A Delsarte–Yudin test of the axes through an eigenspace embedding of the block graph of a Steiner system S(2, 5, 41) as a ground state of −ln r on ℝP⁴⁰

N = 82 undirected axes in ℝ⁴¹ act as classical particles. Two at an angle θ have the distance r = sin θ. The energy E sums −ln r over all 3321 pairs, and E₀ is its minimum. The candidate is the axes through the vertices of the block graph of a Steiner system S(2, 5, 41), which is distance-regular with intersection array {45, 20; 1, 25}, projected on the eigenspace −5 of its adjacency matrix and normalized.

Bounds are rounded outwards (lower ones down, upper ones up).

A vertex has 45, 36 others at graph distances 1, 2. The eigenvalue equation for the inner products t_i at distance i reads 45t₁ = −5, 1 + 24t₁ + 20t₂ = −5t₁, so they are −1/9, 1/9. Their squares sum to 2 over all vertices, which confirms the dimension 82/2 = 41. For axes these inner products are squared.

With t = cos²θ, a pair has f(t) = −½ ln(1 − t). The zonal polynomials of ℝP⁴⁰ are P₁ = (41t − 1)/40, P₂ = (645t² − 86t + 1)/560, P₃ = (6909t³ − 2115t² + 135t − 1)/4928, … Decimals are calculated from unrounded values, and then rounded.
t | partners n | f | P₁ | P₂ | P₃
1/81 | 81 | 0.00621126 | −1/81 | 1/15309 | 989/13640319
So E/N = ½ Σ n f = 0.25155603. The candidate's structure factors S_k = 1 + Σ n P_k are S₁ = 0, S₂ = 190/189, S₃ = 169388/168399, so it's a 1-design. Any configuration's S_k are sums of squares, and for h = Σ c_k P_k,
2E/N = 82c₀ − h(1) + Σ n (f − h) + Σ_(k≥1) c_k S_k.
A bound needs h ≤ f and c₁, c₂, … ≥ 0.

Equality needs h to touch f at the candidate's value of t, tangentially. That takes degree 1, which the design's strength covers. At t = 1/81, f = 0.00621126 and f′ = 0.50625, so the tangent is h = 0.012308821 + 0.49390244 P₁. The slack f − h = (t − 1/81)² f⁽²⁾(ξ)/2 is nonnegative, like every derivative of f.

Hence E₀/N ≥ (82c₀ − h(1))/2 ≈ (82 × 0.012308821 − 0.50621126)/2. Both slack sums vanish exactly on the candidate, so it is a ground state, and 0.251556 ≤ E₀/N ≤ 0.251557. Newton's products have no negative coefficient on P₁, P₂, …, so the proof works for every f with nonnegative derivatives: the candidate is universally optimal in Cohn and Kumar's sense.